Sturmian bounds for HeH₅⁶⁺ as a centred square pyramid

Nucleus 1 (charge 2) is at (0,0,0); nuclei 2–5 (charge 1) are at height z = 0, 2.5 from the z axis, at azimuths 0°, 90°, 180° and 270°; nucleus 6 (charge 1) is at (0,0,2). They are held fixed. An electron in ℝ³, at distances r₁, …, r₆ from them, has H = −½Δ − 2/r₁ − 1/r₂ − … − 1/r₆ in atomic units. We enclose its ground energy E.

Bounds are rounded outwards (lower ones down, upper ones up), and the ratios Mv/v up for E's lower bound and down for its upper one. Gaps and percentages of −E come from the printed bounds.

The point group C₄v makes the sites within {2–5} equivalent. The table gives the distances Rᵢⱼ, the potential of the other charges Zⱼ, and ⟨H⟩ (rounded up) in each nucleus's own 1s orbital. Distances, overlaps and matrices are shown rounded, but used unrounded.
site | to 1 | to 2 | to 3 | to 4 | to 5 | to 6 | Σ Zⱼ/Rᵢⱼ | 1s energy
1 | 0 | 2.5 | 2.5 | 2.5 | 2.5 | 2 | 2.10 | −4.09
2 | 2.5 | 0 | 3.54 | 5 | 3.54 | 3.20 | 1.88 | −2.35
6 | 2 | 3.20 | 3.20 | 3.20 | 3.20 | 0 | 2.25 | −2.68
Site 1 gives E ≤ −4.09, and merging all 7 units of charge gives E ≥ −24.5.

In the inner product of −½Δ + k²/2, k/rᵢ = Σₙ Pᵢₙ/n, where Pᵢₙ projects on the n² Sturmians of shell n about site i (hydrogen orbitals, all with exponent k). So H ≥ −k²/2 exactly when K = Σ ZᵢPᵢₙ/n is at most k (Birman–Schwinger). Past shell N, replacing 1/n by 1/(N+1) raises K and gives a lower bound on E, while replacing it by 0 gives an upper bound. As Σₙ Pᵢₙ = 1, either leaves a finite matrix.

For N = 1, K ≤ 3.5 + ½Σ ZᵢPᵢ₁, and that sum's nonzero eigenvalues are those of Mᵢⱼ = S(Rᵢⱼ)Zⱼ, with the overlap S(R) = (1+kR)e^(−kR). For a positive v, the top one lies between the least and greatest (Mv)ᵢ/vᵢ (Collatz–Wielandt). At k = 4.6, S(2) = 0.0010 and the rest are under 0.0005. With v = 1 the greatest ratio is 2.002. So K ≤ 3.5 + 2.002/2 ≤ 4.6, and E ≥ −10.58.
For the upper bound, K ≥ Σ ZᵢPᵢ₁. At k = 2, S(2) = 0.092, S(2.5) = 0.040, S(3.20) = 0.012, S(3.54) = 0.0069 and the rest are under 0.0005. Here are M, with its columns summed over equivalent sites, and a v:
M | 1 | 2–5 | 6 | v | Mv/v
1 | 2 | 0.162 | 0.092 | 6 | 2.015
2 | 0.081 | 1.014 | 0.012 | 0 | –
6 | 0.183 | 0.049 | 1 | 1 | 2.098
So K reaches 2.015 ≥ 2, and E ≤ −2.

More shells, with k tuned, give these bounds in interval arithmetic. Only functions invariant under C₄v are needed, as the ground state is positive.
N | functions | tail 7/(N+1) | lower | upper | gap/(−E) | time
1 | 3 | 7/2 | −10.2 | −2.0 | 200% | 20 ms
2 | 10 | 7/3 | −6.73 | −2.31 | 108% | 20 ms
3 | 22 | 7/4 | −5.31 | −2.82 | 61% | 20 ms
4 | 40 | 7/5 | −4.65 | −3.33 | 32% | 20 ms
6 | 104 | 1 | −4.27 | −3.90 | 9.0% | 30 ms
8 | 212 | 7/9 | −4.18 | −4.01 | 4.1% | 80 ms
12 | 612 | 7/13 | −4.132 | −4.075 | 1.4% | 0.3 s
16 | 1336 | 7/17 | −4.120 | −4.092 | 0.68% | 2.1 s
18 | 1850 | 7/19 | −4.117 | −4.097 | 0.49% | 5.3 s
From N = 12 to 18 the gap falls like N^−2.6. The upper bound passes site 1's −4.09 by N = 16. An uncertified Ritz calculation in 303 Gaussians gives −4.109.

A cut only misprices the weight beyond it. Here, uncertified, are the N = 18 trial state's weights ⟨Pᵢₙ⟩ in percent, the Gaussians' ⟨1/rᵢ⟩ = −∂E/∂Zᵢ, and the same derivative of the N = 2 lower bound.
site | n=1 | 2 | 3 | 4 | 5 | 6 | 7 | n>7 | ⟨1/rᵢ⟩ | at N=2
1 | 86.4 | 12.4 | 1.0 | 0.1 | 0.1 | <0.1 | <0.1 | <0.1 | 1.98 | 3.66
2 | 0.1 | 0.9 | 6.1 | 20.0 | 29.1 | 17.0 | 7.0 | 19.8 | 0.400 | 1.22
6 | 0.9 | 5.5 | 19.8 | 31.8 | 18.6 | 6.5 | 4.6 | 12.3 | 0.521 | 1.22
So ⟨−½Δ⟩ ≈ −4.109 + 2×1.98 + 4×0.400 + 0.521 ≈ 2.0. Cutting only some sites from 12 shells to 2 drops the lower bound from −4.132 to −6.085 for {2–5} (48% of −E), −4.395 for {6} (6.4%) and −4.133 for {1} (0.024%).

Changing the charge of {6}, at N = 12:
charge | E
0.25 | [−3.749, −3.694]
0.5 | [−3.876, −3.819]
0.75 | [−4.003, −3.946]
1 | [−4.132, −4.075]
1.25 | [−4.264, −4.206]
1.5 | [−4.399, −4.342]
E is concave in it, with slope −⟨1/r₆⟩. So the chords from 1 to 0.25 and 1.5 prove 0.43 ≤ ⟨1/r₆⟩ ≤ 0.648.